Handy–Bessis bounds for the well 2x⁶ − 5x⁴ − 0.5x³ + 2x² − 5x

A particle on the whole line has H = p² + V, with V = 2x⁶ − 5x⁴ − 0.5x³ + 2x² − 5x and ħ = 2m = 1. Bound the lowest level, E₀.

Bounds, including derived ones, are rounded outwards (lower ones down, upper ones up). Widths come from the printed numbers.

The lowest state has no node, so μₜ = ∫xᵗψ dx are the moments of a positive measure. For a test function h, (H − E)h = R with
  R = −h″ + (2x⁶ − 5x⁴ − 0.5x³ + 2x² − 5x − E)h.
At E = E₀, ∫Rψ dx = 0. Taking h = xᵗ gives
  2μₜ₊₆ − 5μₜ₊₄ − 0.5μₜ₊₃ + 2μₜ₊₂ − 5μₜ₊₁ − Eμₜ − t(t − 1)μₜ₋₂ = 0
With μ₀ = 1, in terms of E, μ₁, μ₂, μ₃, μ₄ and μ₅,
  μ₆ = 0.5E + 2.5μ₁ − μ₂ + 0.25μ₃ + 2.5μ₄
  μ₇ = 0.5Eμ₁ + 2.5μ₂ − μ₃ + 0.25μ₄ + 2.5μ₅
  μ₈ = 1 + 1.25E + 6.25μ₁ − 2.5μ₂ + 0.5Eμ₂ + 3.125μ₃ + 5.25μ₄ + 0.25μ₅
  μ₉ = (2E + 58μ₁ + 20Eμ₁ + 96μ₂ − 39μ₃ + 8Eμ₃ + 60μ₄ + 84μ₅)/16

Their Hankel matrix must be positive. For instance,
  μ₄μ₆ − μ₅² = 0.5Eμ₄ + 2.5μ₁μ₄ − μ₂μ₄ + 0.25μ₃μ₄ + 2.5μ₄² − μ₅² ≥ 0
Where that fails, some h has R > 0, which the integral above forbids at E₀. At E = −5.6,
  h = x⁶ − 8x⁴ + 20x² − 11x + 9.5
  h″ = 30x⁴ − 96x² + 40
  R = 2x¹² − 21x¹⁰ − 0.5x⁹ + 82x⁸ − 23x⁷ − 91.4x⁶ + 85x⁵ − 76.8x⁴ − 126.75x³ + 282x² − 109.1x + 13.2
R is positive, with minimum 0.83 at x ≈ 1.32. As h > 0 too, the local energy E + R/h exceeds E, and E₀ > −5.6 (Barta).
At E = −1,
  h = x⁸ − 15x⁶ + 70x⁴ − 50x² − 97x − 10
  h″ = 56x⁶ − 450x⁴ + 840x² − 100
  R = 2x¹⁴ − 35x¹² − 0.5x¹¹ + 217x¹⁰ + 2.5x⁹ − 479x⁸ − 154x⁷ + 299x⁶ + 160x⁵ + 518.5x⁴ + 61x³ − 425x² − 47x + 90
R is positive, with minimum 3.4 at x ≈ 0.567. Here h changes sign at x ≈ −0.109 and 1.89. Kept only where h < 0, so that hR < 0, the test function is a trial state of energy below E, so E₀ < −1.
The table has the best bounds found as more moments are used, each with an exactly checked h. Diagonalization guides the search for E. The interval's width is relative to the first excitation energy, E₁ − E₀ ≈ 5.95.

moments up to | matrix size | E₀ | width | seconds
x⁶ | 4 | ≥ −8.9 | — | 0.02
x⁸ | 5 | ≥ −8.9 | — | 0.02
x¹⁰ | 6 | ≥ −6.7 | — | 0.02
x¹² | 7 | [−5.1, 0.9] | 1.0 | 0.03
x¹⁴ | 8 | [−5.0, −2.0] | 0.50 | 0.04
x¹⁶ | 9 | [−4.5, −3.0] | 0.25 | 0.06
x²⁰ | 11 | [−3.80, −3.43] | 0.062 | 0.06
x²⁴ | 13 | [−3.658, −3.580] | 0.013 | 0.1
x²⁸ | 15 | [−3.641, −3.6253] | 0.0026 | 0.2
x³² | 17 | [−3.6306, −3.6276] | 5.0×10⁻⁴ | 0.3
x⁴⁰ | 21 | [−3.62967, −3.629566] | 1.7×10⁻⁵ | 0.5

Any positive factor may multiply both the measure and the test function, which changes the recursion. With moments up to x²⁰, and factors scaled to the diagonalized state's size:

factor | E₀ | width
exp(−0.1x²) | [−3.76, −3.42] | 0.057
exp(−0.2x²) | [−3.72, −3.41] | 0.052
exp(−0.5x²) | [−3.72, −3.47] | 0.042
exp(−0.03x⁴) | [−3.71, −3.48] | 0.039
exp(−0.06x⁴) | [−3.660, −3.53] | 0.022
exp(−0.16x⁴) | [−3.640, −3.624] | 0.0027

With the factor exp(−0.16x⁴),
  R = −h″ + 1.28x³h′ + (1.5904x⁶ − 5x⁴ − 0.5x³ + 3.92x² − 5x − E)h
  1.5904μₜ₊₆ − 5μₜ₊₄ − 0.5μₜ₊₃ + 0.08(16t + 49)μₜ₊₂ − 5μₜ₊₁ − Eμₜ − t(t − 1)μₜ₋₂ = 0
At E = −4.7,
  h = x⁶ − 5x⁵ + 13x³ + 20x² + 10x + 12.4
  h′ = 6x⁵ − 25x⁴ + 39x² + 40x + 10
  h″ = 30x⁴ − 100x³ + 78x + 40
  R = 1.5904x¹² − 7.952x¹¹ − 5x¹⁰ + 45.1752x⁹ + 45.908x⁸ − 105.696x⁷ − 57.07904x⁶ + 17.38x⁵ − 32.4x⁴ + 106.9x³ + 92.608x² − 93x + 18.28
R is positive, with minimum 0.87 at x ≈ 1.28. Also h > 0, so E₀ > −4.7.
At E = −3.1,
  h = x⁶ − 3x³ − 4x² − 10x − 2
  h′ = 6x⁵ − 9x² − 8x − 10
  h″ = 30x⁴ − 18x − 8
  R = 1.5904x¹² − 5x¹⁰ − 5.2712x⁹ + 5.2384x⁸ − 5.904x⁷ + 21.4192x⁶ + 28.72x⁵ − 25.92x⁴ − 40.3x³ + 29.76x² − 3x + 1.8
R is positive, with minimum 0.46 at x ≈ 1.62. Here h changes sign at x ≈ −0.216 and 1.98, so E₀ < −3.1.

moments up to | E₀ with this factor | width | seconds
x⁶ | ≥ −8.0 | — | 0.02
x⁸ | [−5.2, 5.4] | 1.8 | 0.04
x¹⁰ | [−5.2, −2.5] | 0.45 | 0.04
x¹² | [−4.4, −3.26] | 0.19 | 0.04
x¹⁴ | [−3.76, −3.28] | 0.081 | 0.05
x¹⁶ | [−3.676, −3.52] | 0.026 | 0.06
x²⁰ | [−3.640, −3.624] | 0.0027 | 0.1
x²⁴ | [−3.6304, −3.6287] | 2.9×10⁻⁴ | 0.2
x²⁸ | [−3.62966, −3.62954] | 2.0×10⁻⁵ | 0.2
x³² | [−3.629608, −3.6295950] | 2.2×10⁻⁶ | 0.3
x⁴⁰ | [−3.62959902, −3.62959893] | 1.5×10⁻⁸ | 0.5

Let E* be the lowest level for V = 2x⁶ − 5x⁴ − 0.5x³ + x² − 5x. With test functions exp(−0.16x⁴) h,
  R = −h″ + 1.28x³h′ + (1.5904x⁶ − 5x⁴ − 0.5x³ + 2.92x² − 5x − E)h
  1.5904μₜ₊₆ − 5μₜ₊₄ − 0.5μₜ₊₃ + 0.04(32t + 73)μₜ₊₂ − 5μₜ₊₁ − Eμₜ − t(t − 1)μₜ₋₂ = 0
  μ₆ = (1250E + 6250μ₁ − 3650μ₂ + 625μ₃ + 6250μ₄)/1988
  μ₇ = (1250Eμ₁ + 6250μ₂ − 5250μ₃ + 625μ₄ + 6250μ₅)/1988
At E = −6,
  h = x⁶ − 5x⁵ + 4x⁴ + 5x³ + 4x² + 4.5
  h′ = 6x⁵ − 25x⁴ + 16x³ + 15x² + 8x
  h″ = 30x⁴ − 100x³ + 48x² + 30x + 8
  R = 1.5904x¹² − 7.952x¹¹ + 1.3616x¹⁰ + 32.452x⁹ − 0.5384x⁸ − 78.6x⁷ + 47.8168x⁶ − 18.2x⁵ − 31.58x⁴ + 107.75x³ − 10.86x² − 52.5x + 19
R is positive, with minimum 1.1 at x ≈ 0.516. Also h > 0, so E* > −6.
At E = −3,
  h = x⁴ − x³ − 2x² − 1.4x + 0.4
  h′ = 4x³ − 3x² − 4x − 1.4
  h″ = 12x² − 6x − 4
  R = 1.5904x¹⁰ − 1.5904x⁹ − 8.1808x⁸ + 2.27344x⁷ + 19.17616x⁶ − 3.76x⁵ − 4.26x⁴ + 0.92x³ − 9.832x² − 0.2x + 5.2
R is positive, with minimum 0.27 at x ≈ 0.841. Here h changes sign at x ≈ 0.214 and 2.18, so E* < −3.
Moments up to x⁴⁰ put E* in [−4.92159866, −4.92159856], and E* − E₀ in [−1.29199973, −1.29199954].